A renormalized lower bound for the XYZ chain

Each site n ∈ ℤ has a spin ½, with Pauli matrices Xₙ, Yₙ, Zₙ, and

H = Σₙ [XₙXₙ₊₁ + 0.5 YₙYₙ₊₁ − 1.5 ZₙZₙ₊₁].

Bound the ground-state energy per site, e, by consistent marginals that a matrix-product tensor compresses.

Bounds are rounded outwards (lower ones down, upper ones up). Gaps come from the printed numbers.

Take the matrix-product state with A(↑) = [[0, 2], [−2, 0]] and A(↓) = [[7, 0], [0, −2]]. On the entries 11, 12, 22 of a symmetric M, its transfer map M → ΣAMAᵀ is [[49, 0, 4], [0, −18, 0], [4, 0, 4]], with leading eigenvalue (53 + √2089)/2 ≈ 49.35. Contracting with the fixed point [[0.919, 0], [0, 0.081]] (shown rounded) on both sides gives ⟨XₙXₙ₊₁⟩ = −0.1678, ⟨YₙYₙ₊₁⟩ = 0.1517 and ⟨ZₙZₙ₊₁⟩ = 0.9695, so e ≤ −1.5462. Bond dimension χ = 16 gives e ≤ −1.547820. The best product state found has −1.500000, which puts the correlation energy at about 0.047820. Gaps to −1.547820, in brackets below, are fractions of that.

Minimizing the energy over density matrices of a window whose left and right marginals agree gives e ≥ −2.00001 on 2 sites (946%), −1.601 on 3 (111%), −1.601 on 4 (111%), −1.559 on 5 (23%), −1.559 on 6 (23%), −1.5506 on 7 (5.8%) and −1.5506 on 8 (5.8%), the last in 18 s.

Beyond six sites, keep only ω = (1⊗W⊗1)ρ(1⊗W⊗1)ᵀ, of side 4χ², where W sends the inner spins to the product of their matrices: ↑↑ → [[−4, 0], [0, −4]], ↑↓ → [[0, −4], [−14, 0]], ↓↑ → [[0, 14], [4, 0]], ↓↓ → [[49, 0], [0, 4]], and so on. If R and L multiply in one more spin's matrix on the right and on the left, the next length's ω′ ⪰ 0 has tr_right ω′ = (1⊗R)ω(1⊗R)ᵀ and tr_left ω′ = (L⊗1)ω(L⊗1)ᵀ. The state is also averaged over the rotation by π about z and the rotation by π about x, which the six-site ρ must respect. The true state meets all these conditions whatever the tensor, so each entry below is a lower bound on e. A column ends when it stalls, closes the gap or grows costly.

sites | side of ρ | the tensor above | a χ = 3 tensor with energy −1.547802 | a χ = 4 tensor with energy −1.547814
8 | 256 | −1.5506 (5.8%), 0.1 s | −1.5506 (5.8%), 0.3 s | −1.5506 (5.8%), 3 s
12 | 4096 | −1.5491 (2.7%), 0.3 s | −1.54808 (0.54%), 1 s | −1.54806 (0.50%), 18 s
16 | 65536 | −1.5491 (2.7%), 0.5 s | −1.547894 (0.15%), 3 s | −1.547855 (0.073%), 28 s
24 | 2²⁴ | −1.5491 (2.7%), 0.7 s | −1.547882 (0.13%), 5 s | −1.547839 (0.040%), 47 s
32 | 2³² | not run | −1.547882 (0.13%), 6 s | not run

Compression leaves a gap of 0.000019 at best in this table, 146 times smaller than the 0.002780 of eight full sites. A random χ = 2 tensor gives −1.5493 (3.1%) on 12 sites. Altogether −1.547839 ≤ e ≤ −1.547820. The lower bound comes from the table's entry for 24 sites and χ = 4, and the upper from the state with χ = 16, by separate certificates that are not printed.

uncertified mean | optimum on 24 sites, χ = 4 | a trial state of large χ
XₙXₙ₊₁ | −0.2012 | −0.2009
YₙYₙ₊₁ | 0.1796 | 0.1793
ZₙZₙ₊₁ | 0.9576 | 0.9577